Casimir bounds for spins 5/2 on a polyhedron of 10 triangles and 2 pentagons

All 10 sites have spin s = 5/2. H = Σ J Sᵢ·Sⱼ over 20 bonds:
J = 2 on 1–2, 3–5, 4–5, 5–6, 5–7, 6–8, 7–8, 8–9, 8–10
J = −1 on 1–9, 1–10, 2–3, 2–4, 3–4, 3–6, 4–7, 6–7, 6–9, 7–10, 9–10
Bound E₀, the lowest of its 6.0×10⁷ energies, by splitting H into solvable pieces.

Bounds are rounded outwards (lower ones down, upper ones up). Gaps, the slack and its shares come from the printed numbers.

If H is a sum of pieces, E₀ is at least the sum of their lowest eigenvalues. S(A) sums the spins on the sites A, so S(A)² = Σ s(s+1) + 2Σ Sᵢ·Sⱼ. Two such spins of sizes a and b, coupled to c (written a ⊗ b → c), have S(A)·S(B) = [c(c+1) − a(a+1) − b(b+1)]/2. Images are under the 4 symmetries generated by (3 4)(6 7)(9 10) and (1 2)(3 9)(4 10)(5 8).

Minimizing each bond, E₀ ≥ −9×2×(5/2)×(5/2 + 1) − 11×(5/2)×(5/2) = −226.25. That would need S₅·S(3,4,6,7) = −4×8.75 = −35, below its minimum −27.5.

A star is a site with some of its neighbours. A linear program shares the couplings among stars:
  2 S₅·S(3,4,6,7) ≥ −2×(5/2)×(10 + 1) = −55; likewise S₈·S(6,7,9,10)
  2 S₁·S₂ ≥ −2×(5/2)×(5/2 + 1) = −17.5
  −S₁·S₉ ≥ −(5/2)×(5/2) = −6.25; likewise S₁·S₁₀, S₂·S₃ and S₂·S₄
  −S₃·S₄ ≥ −(5/2)×(5/2) = −6.25; likewise S₉·S₁₀
  −S₃·S₆ ≥ −(5/2)×(5/2) = −6.25; likewise S₄·S₇, S₆·S₉ and S₇·S₁₀
  −S₆·S₇ ≥ −(5/2)×(5/2) = −6.25
So E₀ ≥ −2×55 − 17.5 − 4×6.25 − 2×6.25 − 4×6.25 − 6.25 = −196.25. Triangles such as S(1,9,10)² gain nothing. Bicliques such as S(3,7)·S(4,5,6) gain nothing.

S(A)², S(B)² and S(A)·S(B) commute, so mixed pieces are solvable too, bonded or not:
  −(1/10) S(1,2)·S(3,4,6,7,9,10) + (37/100) S(1,2)² is least at 2 ⊗ 15 → 17: −(1/10)×30 + (37/100)×6 = −39/50
  2 S₅·S(3,4,6,7) + (1/4) S(3,4,6,7)² is least at 5/2 ⊗ 10 → 15/2: 2×(−55/2) + (1/4)×110 = −55/2 [2 images]
  −(12/25) S(1,2)·S(6,7) + (63/100) S(1,2)² − (21/25) S(6,7)² is least at 1 ⊗ 5 → 6: −(12/25)×5 + (63/100)×2 − (21/25)×30 = −1317/50
  −(1/25) S(1,3)·S(9,10) + (3/100) S(1,3)² − (33/100) S(9,10)² is least at 3 ⊗ 5 → 8: −(1/25)×15 + (3/100)×12 − (33/100)×30 = −507/50 [4 images]
  −(9/100) S₃·S(2,4,9) + (1/50) S(2,4,9)² is least at 5/2 ⊗ 11/2 → 8: −(9/100)×(55/4) + (1/50)×(143/4) = −209/400 [4 images]
  −(3/4) S₃·S(2,6,7) + (29/200) S(2,6,7)² is least at 5/2 ⊗ 11/2 → 8: −(3/4)×(55/4) + (29/200)×(143/4) = −4103/800 [4 images]
  −(37/50) S₆·S(3,7,9) + (13/100) S(3,7,9)² is least at 5/2 ⊗ 13/2 → 9: −(37/50)×(65/4) + (13/100)×(195/4) = −91/16 [2 images]
  −(1/50) S₁·S₉ ≥ −(1/50)×(5/2)×(5/2) = −1/8; likewise S₁·S₁₀, S₂·S₃ and S₂·S₄
  −(1/100) S₃·S₆ ≥ −(1/100)×(5/2)×(5/2) = −1/16; likewise S₄·S₇, S₆·S₉ and S₇·S₁₀
  −(1/100) S₃·S₇ ≥ −(1/100)×(5/2)×(5/2) = −1/16; likewise S₄·S₆, S₆·S₁₀ and S₇·S₉
Pairs in several pieces get their full J: 63/50 + 37/50 = 2 on 1–2; 3/50 + 1/25 − 1/10 = 0 on 1–3; 2×29/100 − 1/10 − 12/25 = 0 on 1–6; 1/25 − 1/50 − 2×1/25 − 9/100 − 1/10 − 3/4 = −1 on 1–9; 1/2 − 2×9/100 − 2×33/50 = −1 on 3–4; 1/2 − 1/100 − 37/50 − 3/4 = −1 on 3–6; 1/2 + 13/50 − 1/100 − 3/4 = 0 on 3–7; 13/50 − 2×1/25 − 2×9/100 = 0 on 3–9; 2×1/25 − 2×1/25 = 0 on 3–10; 2×1/2 + 4×29/100 − 2×37/50 − 42/25 = −1 on 6–7 (and pairs equivalent by symmetry). Subtract the squares' s(s+1) terms, (67/25)×(35/4) = 469/20. So E₀ ≥ −39/50 − 2×55/2 − 1317/50 − 4×507/50 − 4×209/400 − 4×4103/800 − 2×91/16 − 4×1/8 − 4×1/16 − 4×1/16 − 469/20 = −18111/100.

Any state's mean energy bounds E₀ from above. A collinear state with 5, 8 down frustrates 1–2 and gives −8×12.5 − 11×6.25 + 12.5 = −156.25. In a coupled state Sᵢ acts as gᵢS(A) (projection theorem), with g = 1 at first. Joining A to B adds the energy K times the product S(A)·S(B), where K = Σ J gᵢgⱼ over the bonds between them:
  Align S(3,4,6,7) to 10: g = 1/4, inner bonds −4×1×6.25 = −25.
  Align S(9,10) to 5: g = 1/2, inner bonds −1×6.25 = −6.25.
  S₁ with S₂, 5/2 ⊗ 5/2 → 2: product (6 − 8.75 − 8.75)/2 = −5.75, K = 2, energy −11.5; g scales by 1/2 and 1/2.
  S(3,4,6,7) with S₅, 10 ⊗ 5/2 → 15/2: product (63.75 − 110 − 8.75)/2 = −27.5, K = 4×2×(1/4) = 2, energy −55; g scales by (110 − 27.5)/63.75 = 22/17 and −5/17.
  S(3…7) with S(9,10), 15/2 ⊗ 5 → 25/2: product (168.75 − 63.75 − 30)/2 = 37.5, K = −2×1×(11/34)×(1/2) = −11/34, energy −825/68; g scales by (63.75 + 37.5)/168.75 = 3/5 and 2/5.
  S(3…7,9,10) with S₈, 25/2 ⊗ 5/2 → 10: product (110 − 168.75 − 8.75)/2 = −33.75, K = 2×2×(33/170) + 2×2×(1/5) = 134/85, energy −1809/34; g scales by (168.75 − 33.75)/110 = 27/22 and −5/22.
  S(1,2) with S(3…10), 2 ⊗ 10 → 12: product (156 − 6 − 110)/2 = 20, K = −2×1×(27/110)×(1/2) − 2×1×(81/340)×(1/2) = −1809/3740, energy −1809/187.
So E₀ ≤ −25 − 6.25 − 11.5 − 55 − 825/68 − 1809/34 − 1809/187 < −172.76, with S = 12.

method | certified E₀ | relative gap to −178.16
20 bonds | ≥ −226.25 | 27%
+ 126 stars | ≥ −196.25 | 10%
+ 10 triangles | ≥ −196.25 | 10%
+ 17 bicliques | ≥ −196.25 | 10%
30 pieces as above | ≥ −181.11 | 1.7%
best mixed pieces found (0.6 s) | ≥ −180.63 | 1.4%
SDP, ⟨O†O⟩ ≥ 0 for O linear in the spins (16 moments, <0.1 s) | ≥ −233.06 | 31%
SDP, O quadratic (308 moments, 0.3 s) | ≥ −178.78 | 0.35%
collinear | ≤ −156.25 | 12%
coupled | ≤ −172.76 | 3.0%
matrix-product state (80 multiplets kept, S = 11, 2 s) | ≤ −178.16 | 0

Uncertified ⟨Sᵢ·Sⱼ⟩, averaged over images, in the matrix-product state (coupled state in brackets): −6.57 (−5.75) on 1–2, 3.82 (2.42) on 1–9, 6.25 (6.25) on 3–4, −6.82 (−6.81) on 3–5, 5.80 (6.16) on 3–6, −6.66 (−6.71) on 5–6, 6.25 (6.25) on 6–7. The last split's slack, −178.16 + 181.11 = 2.95, divides among its pieces by how far their means in that state (from unrounded correlations) exceed their minima:
piece | mean | minimum | share with images
−0.75 S₃·S(2,6,7) + 0.145 S(2,6,7)² | −4.87 | −4103/800 | 35%
2 S₅·S(3,4,6,7) + 0.25 S(3,4,6,7)² | −27.294 | −27.5 | 14%
−0.48 S(1,2)·S(6,7) + 0.63 S(1,2)² − 0.84 S(6,7)² | −26.02 | −26.34 | 11%
−0.1 S(1,2)·S(3,4,6,7,9,10) + 0.37 S(1,2)² | −0.49 | −0.78 | 10%
−0.04 S(1,3)·S(9,10) + 0.03 S(1,3)² − 0.33 S(9,10)² | −10.074 | −10.14 | 9%
−0.74 S₆·S(3,7,9) + 0.13 S(3,7,9)² | −5.584 | −5.6875 | 7%
−0.02 S₁·S₉ | −0.076 | −0.125 | 7%
−0.09 S₃·S(2,4,9) + 0.02 S(2,4,9)² | −0.475 | −0.5225 | 6%
−0.01 S₃·S₆ | −0.058 | −0.0625 | 1%
−0.01 S₃·S₇ | −0.058 | −0.0625 | 1%
Rounding makes the shares total 101%.